Magnetization steps of spins 1/2 on an elongated triangular cupola

All 15 sites have spin s = 1/2. H = Σ J Sᵢ·Sⱼ over 27 bonds:
J = 1 on the path 1–2–…–6, the path 7–8–…–12, 1–6, 1–7, 1–13, 2–8, 2–13, 3–9, 3–14, 4–10, 4–14, 5–11, 5–15, 6–12, 6–15, 7–12, 13–14, 13–15, 14–15
Bound the lowest energy E(S) of each total spin. With M the total Sᶻ, which M are provably the ground state's in H − hM?

Bounds on E(S) are rounded outwards (lower ones down, upper ones up), and the largest ε is rounded up. Gaps, steps and percentages come from the printed numbers.

The polarized state has E(15/2) = 27×0.25 = 6.75. A magnon Σ uᵢS⁻ᵢ lowers this by ε if εuᵢ = Σⱼ J sⱼ(uᵢ − uⱼ). Here Σⱼ J sⱼ is 2 on {1…6,13,14,15} and 1.5 on {7…12}, which leads to ε(ε − 3/2)²(ε² − (5/2)ε + 5/4)(ε² − (11/2)ε + 29/4)(ε⁴ − 8ε³ + (89/4)ε² − (197/8)ε + 17/2)² = 0. The largest ε is the top root of ε² − (11/2)ε + 29/4, just under 3.3091. Magnons are bosons whose hard cores and SᶻSᶻ repulsion (J > 0) only raise the energy, so E(15/2 − k) ≥ 6.75 − 3.3091k, and ε is the saturation field.

For S = 5/2, split H − 2M into solvable pieces, whose minima add up to a lower bound. S(A) sums the spins on the sites A, and a ⊗ b → c gives the sizes of two spins and of their sum. M′ is a piece's own M:
  S₇·S₈ − M′ is least at 1/2 ⊗ 1/2 → 0: −0.75 − 1×0 = −0.75; likewise S₉·S₁₀ and S₁₁·S₁₂
  0.5 S(1,2,13)² − M′ is least at spin 1/2: 0.5×0.75 − 1×(1/2) = −0.125; likewise S(3,4,14)² and S(5,6,15)²
  0.5 S(13,14,15)² − M′ is least at spin 1/2: 0.5×0.75 − 1×(1/2) = −0.125
  S(1,12)·S(6,7) − M′ is least at 1 ⊗ 1 → 0: −2 − 1×0 = −2; likewise S(2,9)·S(3,8) and S(4,11)·S(5,10)
The pieces' fields total 2×1 = 2 on every site. Subtract the squares' s(s+1) terms, 4.5. The sum is −3×0.75 − 3×0.125 − 0.125 − 3×2 − 4.5 = −13.25, so at M = S, E(S) ≥ −13.25 + 2S.

A moment bound minimizes ⟨H⟩ requiring only ⟨O†O⟩ ≥ 0 for spin polynomials O of a given degree, and that S² acts as S(S+1) in the moments used. From degree 2 it also uses two facts about a sector's lowest state: ⟨[H, Sᵢ·Sⱼ×Sₖ]⟩ = 0, and ⟨[O, [H, O]]⟩ ≥ 0 for O = Σ c Sᵢ·Sⱼ. At S = 5/2 the sizes are 21 (<0.1 s) and 735 (2 s) moments. Certified bounds on E(S), with the pieces retuned for each S:
S | multiplets | magnons ≥ | pieces ≥ | degree 1 ≥ | degree 2 ≥ | trial ≤
13/2 | 14 | 3.440 | 3.250 | −5.297 | 3.405 | 3.441
11/2 | 90 | 0.131 | −0.250 | −8.008 | 0.212 | 0.394
9/2 | 350 | −3.178 | −3.536 | −10.298 | −2.545 | −2.180
7/2 | 910 | −6.487 | −6.250 | −12.170 | −4.818 | −4.340
5/2 | 1638 | −9.796 | −8.250 | −13.624 | −6.573 | −6.136
3/2 | 2002 | −13.105 | −9.750 | −14.662 | −7.778 | −7.403
1/2 | 1430 | −16.414 | −9.750 | −15.285 | −8.378 | −8.126

Relative to the spectrum's width, about 6.75 + 8.126 = 14.876, the worst gaps to the trial energies are 56% for magnons (at S = 1/2), 16% for pieces (at S = 3/2), 59% for degree 1 (at S = 13/2) and 3.2% for degree 2 (at S = 7/2).

M = S is lowest wherever its trial energy − hS is below the lower bound − hS′ of every other spin S′. That proves these steps below saturation:
  M = 1/2 between h = 0 and −7.778 + 8.126 = 0.348
  M = 11/2 between h = 0.394 + 2.545 = 2.939 and 3.44 − 0.394 = 3.046
  M = 13/2 between h = 3.441 − 0.212 = 3.229 and 6.75 − 3.441 = 3.309
The widest of these, at 1/15 of the full M, spans 11% of the saturation field. The table leaves M = 3/2, 5/2, 7/2 and 9/2 undecided.